Density-matrix bounds for the H₉⁻ grid as it expands, (10e, 9o)

The 9 protons form a 3 × 3 square grid, numbered row by row, with the spacing r = 0.8, 1, 1.3, 1.6, 2, 2.5 and 3 Å. At each point H is the Coulomb Hamiltonian of 10 electrons in the 9 natural orbitals of a ¹Ag CASSCF/cc-pVDZ solution. This finite model is defined by its integrals in double precision, and its lower bounds say nothing about the continuum.

Orbitals at 1 Å (D2h labels; main atomic weights; outer means beyond the valence shells):
1 (ag): σ; H2/H4/H5/H6/H8 1s 58%, H1/H3/H7/H9 1s 40%
2 (b₁u): σ; H1/H3/H7/H9 1s 50%, H4/H6 1s 50%
3 (b₂u): σ; H1/H3/H7/H9 1s 50%, H2/H8 1s 50%
4 (b₃g): nonbonding; H1/H3/H7/H9 1s 97%
5 (ag): nonbonding; H5 1s 51%, H1/H3/H7/H9 1s 30%, non-valence 17%
6 (ag): nonbonding; H2/H4/H6/H8 1s 99%
7 (b₁u): σ*; H1/H3/H7/H9 1s 45%, H4/H6 1s 43%, non-valence 12%
8 (b₂u): σ*; H1/H3/H7/H9 1s 45%, H2/H8 1s 43%, non-valence 12%
9 (ag): partly outer

E(r) is H's lowest singlet eigenvalue, in millihartree (mEh) from −4.488 hartree. The correlation energy will mean its depth below Φ, the closed-shell determinant of these orbitals with most weight in that state (or the lowest, where none has any). How do the lower bounds hold up along this path, and do MP2 or coupled cluster fall below them?

Energy bounds are rounded outwards (lower ones down, upper ones up), and MP2, CCSD and CCSD(T) energies towards E. The bounds' gaps, and the percentages that follow, come from the printed numbers.

⟨H⟩ is linear in the one- and two-electron density matrices (the moments), so its minimum under conditions that every state obeys is a lower bound, here certified in interval arithmetic. The minimizing moments are called the optimum. With annihilators a, occupations n = a†a and their total N, ⟨B†B⟩ ≥ 0 for any linear combination B of monomials aa (D), a†a† (Q) or a†a (G). For aaa (T1) or a†aa (T2), the three-electron terms cancel in ⟨B†B + BB†⟩ ≥ 0. The moments are spin-invariant, and obey the sum rules ⟨X(N − 10)⟩ = ⟨XS_z⟩ = 0 for X = 1 or a†a.

Full CI gives the trial state Ψ (¹Ag), which is numerically exact, so the gaps below are the lower bounds' own slack.
r | natural occupations | weight of Φ | correlation energy | E ≤
0.8 Å | 2.00 1.98 1.98 1.98 1.97 0.02 0.02 0.02 0.02 | 0.96 | 78.0 | 307.812
1 Å | 1.99 1.98 1.98 1.97 1.96 0.04 0.03 0.03 0.02 | 0.94 | 82.0 | −81.982
1.3 Å | 1.97 1.94 1.94 1.94 1.00 0.99 0.09 0.09 0.04 | < 0.01 | 177 | −218.87
1.6 Å | 1.93 1.89 1.89 1.88 0.99 0.99 0.18 0.18 0.08 | < 0.01 | 264 | −178.48
2 Å | 1.82 1.77 1.77 1.77 0.98 0.98 0.36 0.36 0.21 | < 0.01 | 611 | −77.83
2.5 Å | 1.65 1.60 1.60 1.55 0.97 0.97 0.61 0.61 0.44 | 0.01 | 680 | 7.7
3 Å | 1.99 1.18 1.18 1.07 1.01 0.94 0.94 0.94 0.76 | 0.05 | 1001 | 28.919
At 1.3 Å, 1.6 Å, 2 Å and 2.5 Å, Φ's low weight depends on the choice of orbitals: Ψ's leading configuration has two open shells, and mixing those gives a closed-shell determinant with at least half that configuration's weight.
At 1.3 Å, 1.6 Å, 2 Å, 2.5 Å and 3 Å, Φ is a poor reference. It may lie well above the Hartree–Fock determinant, which would make the relative gaps there look smaller.

Lower bounds, with each gap as a share of the correlation energy:
r | DQ | DQG | DQG+T1 | DQG+T1+T2
0.8 Å | −91 (511%) | 277.9 (38%) | 293.94 (18%) | 307.280 (0.68%)
1 Å | −542 (561%) | −116.1 (42%) | −98.28 (20%) | −82.977 (1.2%)
1.3 Å | −1077 (485%) | −277.4 (33%) | −248.3 (17%) | −223.96 (2.9%)
1.6 Å | −1269 (413%) | −249.3 (27%) | −214.9 (14%) | −188.05 (3.6%)
2 Å | −1258 (193%) | −160.3 (13%) | −119.8 (6.9%) | −94.35 (2.7%)
2.5 Å | −1118 (166%) | −74.7 (12%) | −28.0 (5.3%) | −12.6 (3.0%)
3 Å | −1023 (105%) | 1.2 (2.8%) | 24.24 (0.47%) | 27.215 (0.17%)
mean seconds | 0.1 | 0.2 | 0.4 | 3.3

Next is the DQG optimum, uncertified. An eigenvalue is the least value of a condition's mean square over B with coefficients of norm 1 (– if above −10⁻⁵). At 1.3 Å, 1.6 Å, 2 Å, 2.5 Å and 3 Å another singlet is so close that the optimum may resemble a mixture of states.
r | DQG gap | largest difference from Ψ's occupations | T1 eigenvalue | T2 eigenvalue | gap closed by T1
0.8 Å | 29.912 | 0.013 | −0.0087 | −0.014 | 54%
1 Å | 34.118 | 0.031 | −0.014 | −0.020 | 52%
1.3 Å | 58.53 | 0.064 | −0.029 | −0.044 | 50%
1.6 Å | 70.82 | 0.11 | −0.059 | −0.079 | 49%
2 Å | 82.47 | 0.19 | −0.11 | −0.13 | 49%
2.5 Å | 82.4 | 0.17 | −0.13 | −0.18 | 57%
3 Å | 27.719 | 0.24 | −0.15 | −0.21 | 83%

At 0.8 Å, Ψ has the leading weights |222220000⟩ 0.956, |212211100⟩ 0.0052, |222200002⟩ 0.0044 (digits are occupations of that point's natural orbitals, in order). The DQG optimum violates T2, for example on orbitals 5, 8 [nonbonding] and 9 [partly outer H1/H3/H7/H9 s]. For B = a†₈↓a₉↑a₅↑ (braces are anticommutators), {B†, B} = n₅↑(1−n₈↓)n₉↑ + (1−n₅↑)n₈↓(1−n₉↑) = n₈↓ − n₅↑n₈↓ + n₅↑n₉↑ − n₈↓n₉↑ has the mean 0.003 in Ψ, but −0.003 in that optimum. Alone, this inequality, the better of two tried, gives E ≥ 278.1, closing 0.7% of the gap.

At 1 Å, Ψ has the leading weights |222220000⟩ 0.939, |222110110⟩ 0.0080, |222200002⟩ 0.0056. The DQG optimum violates T1, for example on orbitals 1 [σ], 5 [nonbonding] and 9 [partly outer]. For B = a₉↑a₅↑a₁↓, {B†, B} = n₁↓n₅↑n₉↑ + (1−n₁↓)(1−n₅↑)(1−n₉↑) = 1 − n₁↓ − n₅↑ − n₉↑ + n₁↓n₅↑ + n₁↓n₉↑ + n₅↑n₉↑ has the mean 0.002 in Ψ, but −0.003 in that optimum. Alone, this inequality gives E ≥ −115.9, closing 0.6% of the gap.

That optimum also violates T2, for example on orbitals 5, 6 [nonbonding] and 9 [partly outer]. For B = a†₆↓a₉↑a₅↑, {B†, B} = n₅↑(1−n₆↓)n₉↑ + (1−n₅↑)n₆↓(1−n₉↑) = n₆↓ − n₅↑n₆↓ + n₅↑n₉↑ − n₆↓n₉↑ has the mean 0.003 in Ψ, but −0.003 in that optimum. Alone, this inequality gains next to nothing.

At 2 Å, where the DQG gap is largest in mEh, Ψ has the leading weights |222211000⟩ 0.501, |212211100⟩ 0.055, |221211010⟩ 0.055. The DQG optimum violates T2, for example on orbitals 4, 5, 6 [nonbonding]. Take B₁ = a†₄↓a₆↑a₅↑ and B₂ = a†₅↓a₆↑a₄↑.
rounded mean of | Ψ | DQG
{B₁†, B₁} = (1−n₄↓)n₅↑n₆↑ + n₄↓(1−n₅↑)(1−n₆↑) = n₄↓ − n₄↓n₅↑ − n₄↓n₆↑ + n₅↑n₆↑ | 0.092 | 0.079
{B₂†, B₂} = n₄↑(1−n₅↓)n₆↑ + (1−n₄↑)n₅↓(1−n₆↑) | 0.083 | −0.002
{B₁†, B₂} = −[n₆↑ + (1−n₆↑)]a†₅↑a†₅↓a₄↓a₄↑ = −a†₅↑a†₅↓a₄↓a₄↑ | 0.002 | −0.068
The last column's −0.002 for B₂ is already impossible, and the cross term makes it worse. For B = B₁ + B₂, ⟨B†B + BB†⟩ = 0.079 − 0.002 − 2×0.068 = −0.059, against 0.179 in Ψ. Alone, this 2×2 block gives E ≥ −160.1, closing 0.2% of the gap.

That optimum also violates T1, for example on orbitals 4, 6 [nonbonding]. For B = a₆↓a₆↑a₄↑, {B†, B} = n₄↑n₆↑n₆↓ + (1−n₄↑)(1−n₆↑)(1−n₆↓) = 1 − n₄↑ − n₆↑ − n₆↓ + n₄↑n₆↑ + n₄↑n₆↓ + n₆↑n₆↓ has the mean 0.035 in Ψ, but −0.038 in that optimum. Alone, this inequality gains next to nothing.

MP2, CCSD (iterated from the CISD amplitudes) and CCSD(T) are floating-point values for the same H, on the restricted Hartree–Fock solution that Φ relaxes to. A value below a lower bound is marked with the first rung that shows it. A – means that the method was not run, the reference being too poor, or did not converge. Unmarked values lie above E.
r | HOMO–LUMO gap (hartree) | MP2 | CCSD | CCSD(T)
0.8 Å | 0.55 | 320.7 | 309.29 | 308.09
1 Å | 0.41 | −63.2 | −79.5 | −81.35
1.3 Å | – | – | – | –
1.6 Å | – | – | – | –
2 Å | 0.01 | 33.9 | – | –
2.5 Å | 0.03 | 114.2 | – | –
3 Å | 0.03 | −793.9 < DQG | – | –
MP2 is below this H's exact energy at 3 Å, by at least 27.215 − (−793.9) = 821.115 mEh (82% of the correlation energy).

One point's lower bound and another's upper bound enclose E(3 Å) − E(1.3 Å), which the trial energies put at 247.789.
conditions | at least | at most | width over that
DQG | 1.2 − (−218.87) = 220.07 | 28.919 − (−277.4) = 306.319 | 35%
DQG+T1 | 24.24 − (−218.87) = 243.11 | 28.919 − (−248.3) = 277.219 | 14%
DQG+T1+T2 | 27.215 − (−218.87) = 246.085 | 28.919 − (−223.96) = 252.879 | 2.7%
DQG+T1 proves that 1.3 Å is the lowest of these points in this orbital space, whereas DQG cannot rule out 1.6 Å.